Ising diamond chain, with J₁, J₂, J₃, J₄ and h

Each cell of an infinite diamond chain has spins a, b and c, each ±1. A prime marks a spin of the previous cell. The energy is the sum over cells of w = J₁bc + J₂(ab + ac′) + J₃(ac + ab′) + J₄(bb′ + cc′) − h(a + b + c). Bound the least energy per cell, E₀, over all sequences, for (J₁, J₂, J₃, J₄, h) = (−2, 1, 2, 2, 4), (3, 1, −1, 1, 4) and (1, 3, 1, 1, 6).

A sequence is a walk v → v′ on 8 states, the last cell, and w(x) is the cost of appending x. For any function u, u(v′) − u(v) telescopes, so E₀ ≥ min [w + u(v′) − u(v)] over all steps. Any cycle's mean cost is an upper bound, and the best u reaches the minimum mean cycle.

For (−2, 1, 2, 2, 4), no step is cheaper than appending +++ to +−−, so E₀ ≥ −2 − 4 − 12 = −18. Howard's policy iteration chooses one step p from each state, at first the cheapest. It keeps the best cycle, reroutes the states that miss it, and solves u(v) = w − (cycle mean) + u(v′) along p. The next round takes the steps of least w + u(v′). The table gives each round's p, after rerouting, and its u.

v | w(+++) | w(++−) | w(+−+) | w(+−−) | w(−++) | w(−+−) | w(−−+) | w(−−−) | p₁ | u₁ | p₂ | u₂
+++ | −4 | 0 | 2 | −2 | −8 | 4 | 2 | 6 | −++ | 0 | +−− | 0
++− | −10 | 2 | −4 | 0 | −10 | 10 | 0 | 12 | +++ | −2 | +++ | 0
+−+ | −12 | −8 | 2 | −2 | −8 | 4 | 10 | 14 | +++ | −4 | +++ | −2
+−− | −18 | −6 | −4 | 0 | −10 | 10 | 8 | 20 | +++ | −10 | +++ | −8
−++ | −4 | 0 | 2 | −2 | −8 | 4 | 2 | 6 | −++ | 0 | +−− | 0
−+− | −10 | 2 | −4 | 0 | −10 | 10 | 0 | 12 | +++ | −2 | +++ | 0
−−+ | −12 | −8 | 2 | −2 | −8 | 4 | 10 | 14 | +++ | −4 | +++ | −2
−−− | −18 | −6 | −4 | 0 | −10 | 10 | 8 | 20 | +++ | −10 | +++ | −8

Gaps are relative to the full range of the energy per cell, from the minimum to the maximum mean cycle, 30.
Round 1: repeating (−++) gives E₀ ≤ −8. A worst step, +++ → +−−, gives E₀ ≥ −2 − 10 = −12, a gap of 13%.
Round 2: repeating (+−− +++) gives E₀ ≤ −10. Take u = u₂. Then no excess Δ = w + u(v′) − u(v) + 10 is negative:

v | u | Δ(+++) | Δ(++−) | Δ(+−+) | Δ(+−−) | Δ(−++) | Δ(−+−) | Δ(−−+) | Δ(−−−)
+++ | 0 | 6 | 10 | 10 | 0 | 2 | 14 | 10 | 8
++− | 0 | 0 | 12 | 4 | 2 | 0 | 20 | 8 | 14
+−+ | −2 | 0 | 4 | 12 | 2 | 4 | 16 | 20 | 18
+−− | −8 | 0 | 12 | 12 | 10 | 8 | 28 | 24 | 30
−++ | 0 | 6 | 10 | 10 | 0 | 2 | 14 | 10 | 8
−+− | 0 | 0 | 12 | 4 | 2 | 0 | 20 | 8 | 14
−−+ | −2 | 0 | 4 | 12 | 2 | 4 | 16 | 20 | 18
−−− | −8 | 0 | 12 | 12 | 10 | 8 | 28 | 24 | 30

Δ vanishes along +−− → +++ → +−−, which repeats (+++ +−−), so E₀ = J₁ − 2J₄ − h = −10. No other cycle ties. A cheapest fault, …(+++ +−−) +++ −++ +−− (+++ +−−)…, pays 2 on +++ → −++. Now vary J₂ alone. As E₀ is concave, certificates at the crossings and limits (not shown) prove the whole table.

a ground state | E₀ | range
(+++) | 2J₂ − 6 | J₂ ≤ −2
(+++ +−−) | −10 | −2 ≤ J₂ ≤ 2
(−++) | −6 − 2J₂ | J₂ ≥ 2

For (3, 1, −1, 1, 4), no step is cheaper than appending +−+ to ++−, so E₀ ≥ −3 − 2 − 2 − 2 − 4 = −13.

v | w(+++) | w(++−) | w(+−+) | w(+−−) | w(−++) | w(−+−) | w(−−+) | w(−−−) | p₁ | u₁ | p₂ | u₂
+++ | −7 | −5 | −9 | 5 | 1 | −1 | 3 | 13 | +−+ | 0 | ++− | 4
++− | −11 | −5 | −13 | 5 | 1 | 3 | 3 | 17 | +−+ | −4 | +−+ | 0
+−+ | −7 | −5 | −5 | 9 | −3 | −5 | 3 | 13 | +++ | 1 | ++− | 4
+−− | −11 | −5 | −9 | 9 | −3 | −1 | 3 | 17 | +++ | −3 | +++ | 2
−++ | −7 | −5 | −9 | 5 | 1 | −1 | 3 | 13 | +−+ | 0 | ++− | 4
−+− | −11 | −5 | −13 | 5 | 1 | 3 | 3 | 17 | +−+ | −4 | +−+ | 0
−−+ | −7 | −5 | −5 | 9 | −3 | −5 | 3 | 13 | +++ | 1 | ++− | 4
−−− | −11 | −5 | −9 | 9 | −3 | −1 | 3 | 17 | +++ | −3 | +++ | 2

Gaps are relative to the full range, 26.
Round 1: repeating (+−+ +++) gives E₀ ≤ −8. A worst step, +−+ → ++−, gives E₀ ≥ −5 − 4 − 1 = −10, a gap of 7.7%.
Round 2: repeating (+−+ ++−) gives E₀ ≤ −9. Take u = u₂. Then no excess Δ = w + u(v′) − u(v) + 9 is negative:

v | u | Δ(+++) | Δ(++−) | Δ(+−+) | Δ(+−−) | Δ(−++) | Δ(−+−) | Δ(−−+) | Δ(−−−)
+++ | 4 | 2 | 0 | 0 | 12 | 10 | 4 | 12 | 20
++− | 0 | 2 | 4 | 0 | 16 | 14 | 12 | 16 | 28
+−+ | 4 | 2 | 0 | 4 | 16 | 6 | 0 | 12 | 20
+−− | 2 | 0 | 2 | 2 | 18 | 8 | 6 | 14 | 26
−++ | 4 | 2 | 0 | 0 | 12 | 10 | 4 | 12 | 20
−+− | 0 | 2 | 4 | 0 | 16 | 14 | 12 | 16 | 28
−−+ | 4 | 2 | 0 | 4 | 16 | 6 | 0 | 12 | 20
−−− | 2 | 0 | 2 | 2 | 18 | 8 | 6 | 14 | 26

Δ vanishes along +−+ → ++− → +−+, which repeats (++− +−+), so E₀ = −J₁ − 2J₄ − h = −9. Other cycles, such as (+−+ −+−), have no excess either. In all, 4 steps on 3 states lie on such cycles. The largest eigenvalue of their adjacency matrix is the root 1.4142 of x² − 2, whose logarithm, 0.347, is the residual entropy per cell. Now vary h ≥ 0 alone.

a ground state | E₀ | range
(+−+ −+−) | −9 | 0 ≤ h ≤ 4
(++− +−+) | −5 − h | 4 ≤ h ≤ 5
(+++) | 5 − 3h | h ≥ 5

For (1, 3, 1, 1, 6), no step is cheaper than appending +++ to +−−, so E₀ ≥ 1 − 2 − 18 = −19.

v | w(+++) | w(++−) | w(+−+) | w(+−−) | w(−++) | w(−+−) | w(−−+) | w(−−−) | p₁ | u₁
+++ | −7 | −1 | −5 | 5 | −11 | −1 | 3 | 17 | −++ | 0
++− | −15 | −5 | −13 | 1 | −7 | 7 | 7 | 25 | +++ | −4
+−+ | −11 | −5 | −5 | 5 | −11 | −1 | 7 | 21 | +++ | 0
+−− | −19 | −9 | −13 | 1 | −7 | 7 | 11 | 29 | +++ | −8
−++ | −7 | −1 | −5 | 5 | −11 | −1 | 3 | 17 | −++ | 0
−+− | −15 | −5 | −13 | 1 | −7 | 7 | 7 | 25 | +++ | −4
−−+ | −11 | −5 | −5 | 5 | −11 | −1 | 7 | 21 | +++ | 0
−−− | −19 | −9 | −13 | 1 | −7 | 7 | 11 | 29 | +++ | −8

Round 1: repeating (−++) gives E₀ ≤ −11. Take u = u₁. Then no excess Δ = w + u(v′) − u(v) + 11 is negative:

v | u | Δ(+++) | Δ(++−) | Δ(+−+) | Δ(+−−) | Δ(−++) | Δ(−+−) | Δ(−−+) | Δ(−−−)
+++ | 0 | 4 | 6 | 6 | 8 | 0 | 6 | 14 | 20
++− | −4 | 0 | 6 | 2 | 8 | 8 | 18 | 22 | 32
+−+ | 0 | 0 | 2 | 6 | 8 | 0 | 6 | 18 | 24
+−− | −8 | 0 | 6 | 6 | 12 | 12 | 22 | 30 | 40
−++ | 0 | 4 | 6 | 6 | 8 | 0 | 6 | 14 | 20
−+− | −4 | 0 | 6 | 2 | 8 | 8 | 18 | 22 | 32
−−+ | 0 | 0 | 2 | 6 | 8 | 0 | 6 | 18 | 24
−−− | −8 | 0 | 6 | 6 | 12 | 12 | 22 | 30 | 40

Δ vanishes along −++ → −++, which repeats (−++), so E₀ = J₁ − 2J₂ − 2J₃ + 2J₄ − h = −11. No other cycle ties. A cheapest fault, …(−++) +++ −++ (−++)…, pays 4 on −++ → +++. Now vary h ≥ 0 alone.

a ground state | E₀ | range
(+−+ −+−) | −7 | 0 ≤ h ≤ 2
(−++) | −5 − h | 2 ≤ h ≤ 8
(+++) | 11 − 3h | h ≥ 8